Casimir inequalities for the spin-(1, ½, ½) Heisenberg diamond chain

Each cell n ∈ ℤ has spins aₙ, bₙ and cₙ of lengths 1, ½ and ½ (ħ = 1), and

H = Σₙ [2 (aₙ·bₙ + aₙ·cₙ + bₙ·aₙ₊₁ + cₙ·aₙ₊₁) + bₙ·cₙ].

Bound the ground-state energy per cell, e, in exact rationals by adding angular momenta.

Bounds and percentage ranges are rounded outwards (lower ends down, upper ends up). The gap and percentages come from the printed bounds.

Averaged over n, let x = ⟨aₙ·bₙ + aₙ·cₙ + bₙ·aₙ₊₁ + cₙ·aₙ₊₁⟩/4 and y = ⟨bₙ·cₙ⟩, so that e = 8x + y. A block here is two groups of spins, with one coupling inside each and one between them. The pairs in a group of total length A add up to [A(A + 1) − Σs(s + 1)]/2, and groups of lengths A ≥ B have a scalar product in [−B(A + 1), AB]. A block's lowest level, averaged over its images under the lattice's symmetries, is a linear inequality on the means, and a linear program combines these.

Single bonds give x ≥ −1 and y ≥ −3/4, so e ≥ −8 − 3/4 = −35/4 = −8.75.

Blocks of three spins:
- b₁·(a₁ + a₂) ≥ −½×(2 + 1), so x ≥ −3/4 (the last optimum had −1).
- With b₁ + c₁ of length 0 or 1, a₁·(b₁ + c₁) + 2 b₁·c₁ is at least 0 − 3/2 = −3/2 or −2 + 1/2 = −3/2, so x + y ≥ −3/4 (was −7/4).
Then e = 7x + (x + y) ≥ −21/4 − 3/4 = −6. An optimal point is x = −3/4, y = 0.

Blocks of four spins:
- With b₁ + c₁ of length 0 or 1, (a₁ + a₂)·(b₁ + c₁) + 3 b₁·c₁ is at least 0 − 9/4 = −9/4 or −3 + 3/4 = −9/4, so 4x + 3y ≥ −9/4 (was −3).
Then e = (20/3)x + (1/3)(4x + 3y) ≥ −5 − 3/4 = −23/4 = −5.75. An optimal point is x = −3/4, y = 1/4. Such blocks of five or six gain nothing in x and y alone.

All two-group blocks of up to six among seven consecutive spins (ordered a₁, b₁, c₁, a₂, …), with 9 unknowns, stay at −23/4.

From above, take products of blocks in which two groups at full length are coupled to their least total spin. The projection theorem gives the moments, and a bond between blocks has their product. Periods of 1, 2 and 3 cells were searched.
- Single spins, repeated every cell: point a₁ up and b₁, c₁ down. Then x = −1/2 and y = 1/4, so e ≤ −15/4 = −3.75.
- Pairs: nothing lower was found.
- Up to five spins, repeated every three cells: couple a₁ + a₂ (spin 2) with b₁ + c₁ (spin 1) to total spin 1, pointing up, so that, for example, ⟨a₁·b₁⟩ = −3/4, ⟨aᶻ₁⟩ = 3/4 and ⟨bᶻ₁⟩ = −1/4; couple b₂ + c₂ + b₃ + c₃ (spin 2) with a₃ to total spin 1, pointing down, so that, for example, ⟨b₂·a₃⟩ = −3/4, ⟨bᶻ₂⟩ = −3/8 and ⟨aᶻ₃⟩ = 1/2. Then x = (−8×3/4 − 4×9/32)/12 = −19/32 and y = 1/4, so e ≤ −9/2 = −4.5.

Numerically, weighted clusters of 10 spins certify e ≥ −5.421 (0.5 s for the best cluster tried), and a matrix-product state of bond dimension 32 certifies e ≤ −5.355 (0.8 s). The gap between the rational bounds −23/4 and −9/2 is 1.25, about 23% of |e| ≈ 5.355. By the numerical bounds, the rational lower bound's own error is 26 to 32% of that gap.

The matrix-product state has x = −0.7007 and y = 0.2500 (uncertified). Its excess over −23/4 is the sum of each inequality's slack times its multiplier:

inequality | slack | multiplier | product
x ≥ −3/4 | 0.0493 | 20/3 | 0.3287
4x + 3y ≥ −9/4 | 0.1972 | 1/3 | 0.0657

These products, from the rounded means, add up to 0.3944.

With coupling J on the y bonds, e = 8x + Jy. The inequalities above give:

J | optimal x, y | e ≥
0 to 6 | −3/4, 1/4 | −6 + (1/4)J
6 to 8 | 0, −3/4 | −(3/4)J